Bounds on ground-state correlations in the ionic t–V model on the tetramerized chain at n = 3/8

Spinless fermions move on an infinite one-dimensional lattice with sites A, B, C and D in each cell. Each cell's bonds, with the far end's cell offset in brackets, are of four types:
  α (in tetramers): A–B, with t = 1, V = 6
  β (in tetramers): B–C, with t = 1, V = 6
  γ (in tetramers): C–D, with t = 1, V = 6
  δ (between tetramers): D–A(1), with t = 0.8, V = 4.8
Each site has two bonds.

  H = Σ_bonds [−t T_ij + V n_i n_j] + Σ_sites ε n_i,

with T_ij = c†_i c_j + h.c. and n_i = c†_i c_i. Here ε = 1 on A and C; ε = −1 on B and D. There are n = 3/8 fermions per site, or 3/2 per cell, and e is the ground-state energy per site. What can be proved about ⟨n(A0)⟩ and ⟨T(D0,A1)⟩ and about other local means, in any ground state averaged over the translations and point symmetries of H? Sites are named by position, so B1 is site B of cell 1.

Bounds and proved ranges are rounded outwards (lower ends down, upper ends up), and a tiny safety margin can shift even round values. Percentages and ratios come from the printed numbers.

The state's expectation values (moments) have the given density, and obey four more kinds of constraint. Minimizing and maximizing a mean over all symmetric moments that do so is a semidefinite program, whose dual certifies the range.

Positivity: ⟨O†O⟩ ≥ 0 for every O on one bond, and for all linear combinations of the following. Operators are taken from windows: those of radius 0 to 7, counted in bonds, around the site D0 hold 1, 3, 5, 7, 9, 11, 13 and 15 sites. The largest supplies c_i. That of radius 5 supplies n_i; c†_i c_j; c_i c_j; ñ_i c_j. Here a pair i, j is a bond; ñ_i = n_i − ½. Adjoints are included. Positivity is also imposed for all O on the sites A0 B0 C0 D0 A1 B1. These involve 837 moments and give e ≥ −0.59892.

Energy: a ground state lies below every trial state. Uncorrelated sites, filled at random so as to minimize just the on-site terms, have energy −0.375. A Hartree–Fock state in a doubled cell (densities that differ by up to 0.75 on equivalent sites) gives e ≤ −0.56019. Matrix-product states of bond dimension 16 and 40 give e ≤ −0.58989 and −0.58995. So the moments' energy is held below −0.58995.

Stationarity: ⟨[H, O]⟩ = 0 for every number-conserving O. A search among O of low degree gave 53 independent equations with no new moments, raising the bound to −0.59861. Of four simple examples, the three most violated without stationarity follow.
O = c†_i c_j − h.c., with i = B1, j = A1, gives after merging equivalent terms
  −2⟨n(A1)⟩ + 2⟨n(B1)⟩ − 2⟨T(A1,B1)⟩ − ⟨T(A1,C1)⟩ + 0.8⟨T(D0,B1)⟩ + 6⟨n(C1) T(A1,B1)⟩ − 4.8⟨n(D0) T(A1,B1)⟩ = 0.
From the best trial state's unrounded means these terms are about −0.211, 1.307, −0.803, −0.079, 0.250, 0.089 and −0.553, which cancel to three decimals. Without stationarity, the moments found at the lowest and highest ⟨n(A0)⟩ make it 0.47 and −0.47.
O = c†_i c_j − h.c., with i = A1, j = D0, gives after merging equivalent terms
  −1.6⟨n(D0)⟩ + 1.6⟨n(A1)⟩ + ⟨T(C0,A1)⟩ + 2⟨T(D0,A1)⟩ − ⟨T(D0,B1)⟩ − 6⟨n(C0) T(D0,A1)⟩ + 6⟨n(B1) T(D0,A1)⟩ = 0.
From the best trial state's unrounded means these terms are about −1.00, 0.17, 0.06, 0.67, −0.31, −0.08 and 0.49, which cancel to two decimals. Without stationarity, the moments found at the lowest and highest ⟨n(A0)⟩ make it −0.39 and 0.40.
O = c†_i c_j − h.c., with i = C0, j = B0, gives after merging equivalent terms
  −2⟨n(B0)⟩ + 2⟨n(C0)⟩ + ⟨T(A0,C0)⟩ + 2⟨T(B0,C0)⟩ − ⟨T(B0,D0)⟩ − 6⟨n(A0) T(B0,C0)⟩ + 6⟨n(D0) T(B0,C0)⟩ = 0.
From the best trial state's unrounded means these terms are about −1.31, 0.23, 0.08, 0.80, −0.32, −0.07 and 0.59, which cancel to two decimals. Without stationarity, the moments found at the lowest and highest ⟨n(A0)⟩ make it 0.01 and 0.04.

Stability: the state is a ground state of H − μN for some chemical potential μ, so ⟨O†[H − μN, O]⟩ ≥ 0. This is imposed for linear combinations of one-site operators from the window of radius 5. Since μ is unknown, they have to conserve N. For Hermitian O it is the sum rule ⟨[O, [H, O]]⟩ ≥ 0:
  O = n(A1) gives ⟨T(A1,B1)⟩ + 0.8⟨T(D0,A1)⟩ ≥ 0.

The table has the proved ranges as constraints are added, and then as some are weakened again.
constraints | ⟨n(A0)⟩ | ⟨T(D0,A1)⟩ | seconds
single bonds and energy | 0.0000 to 0.6936 | −0.540 to 1.000 | 0.1
positivity and energy | 0.0605 to 0.1886 | 0.225 to 0.485 | 3
+ stationarity | 0.0938 to 0.1314 | 0.290 to 0.404 | 4
+ stability | 0.0938 to 0.1314 | 0.290 to 0.404 | 3
all four, with the mean-field ceiling −0.56019 | 0.0513 to 0.1641 | 0.141 to 0.443 | 3
no energy ceiling | 0.0016 to 0.8848 | −0.001 to 0.772 | 3
no energy ceiling and no stability | 0.0006 to 0.9221 | −0.760 to 0.772 | 3
For ⟨n(A0)⟩, stationarity narrows the range by 71%. With no ceiling it is 23 times as wide. For ⟨T(D0,A1)⟩, stationarity narrows the range by 56%. With no ceiling it is 6.8 times as wide, and there stability cuts 50% of the range.

With all constraints, the proved ranges are these, beside uncertified values.
mean | bonds apart | proved range | best trial state | mean field
⟨n(A0)⟩ | 0 | 0.0938 to 0.1314 | 0.1054 | 0.0688
⟨n(C0)⟩ | 0 | 0.103 to 0.141 | 0.116 | 0.109
⟨n(B0)⟩ | 0 | 0.586 to 0.709 | 0.654 | 0.737
⟨n(D0)⟩ | 0 | 0.562 to 0.684 | 0.625 | 0.585
⟨T(D0,A1)⟩ | 1 | 0.290 to 0.404 | 0.337 | 0.204
⟨T(C0,D0)⟩ | 1 | 0.317 to 0.444 | 0.379 | 0.316
⟨T(B0,C0)⟩ | 1 | 0.348 to 0.448 | 0.398 | 0.440
⟨T(A0,B0)⟩ | 1 | 0.357 to 0.461 | 0.401 | 0.387
⟨T(D0,B1)⟩ | 2 | 0.211 to 0.384 | 0.312 | 0.159
⟨T(B0,D0)⟩ | 2 | 0.232 to 0.374 | 0.325 | 0.317
⟨T(C0,A1)⟩ | 2 | 0.033 to 0.080 | 0.060 | 0.038
⟨n(C0) n(D0)⟩ | 1 | 0.0053 to 0.0106 | 0.0062 | 0.0083
⟨n(B0) n(C0)⟩ | 1 | 0.0056 to 0.0109 | 0.0067 | 0.0084
⟨n(A0) n(B0)⟩ | 1 | 0.0031 to 0.0091 | 0.0043 | 0.0068
⟨n(D0) n(A1)⟩ | 1 | 0.0068 to 0.0134 | 0.0086 | 0.0146
⟨n(B0) n(D0)⟩ | 2 | 0.360 to 0.427 | 0.399 | 0.423

The ranges prove, for instance, ⟨n(B0)⟩ > ⟨n(A0)⟩, ⟨n(B0)⟩ > ⟨n(C0)⟩, ⟨n(D0)⟩ > ⟨n(A0)⟩ and ⟨n(D0)⟩ > ⟨n(C0)⟩. They exclude the mean-field value of ⟨n(A0)⟩, ⟨n(B0)⟩, ⟨T(D0,A1)⟩, ⟨T(C0,D0)⟩, ⟨T(D0,B1)⟩ and ⟨n(D0) n(A1)⟩. The energy itself is known to 4.0% of the 0.21495 gained over the uncorrelated sites: −0.59861 ≤ e ≤ −0.58995.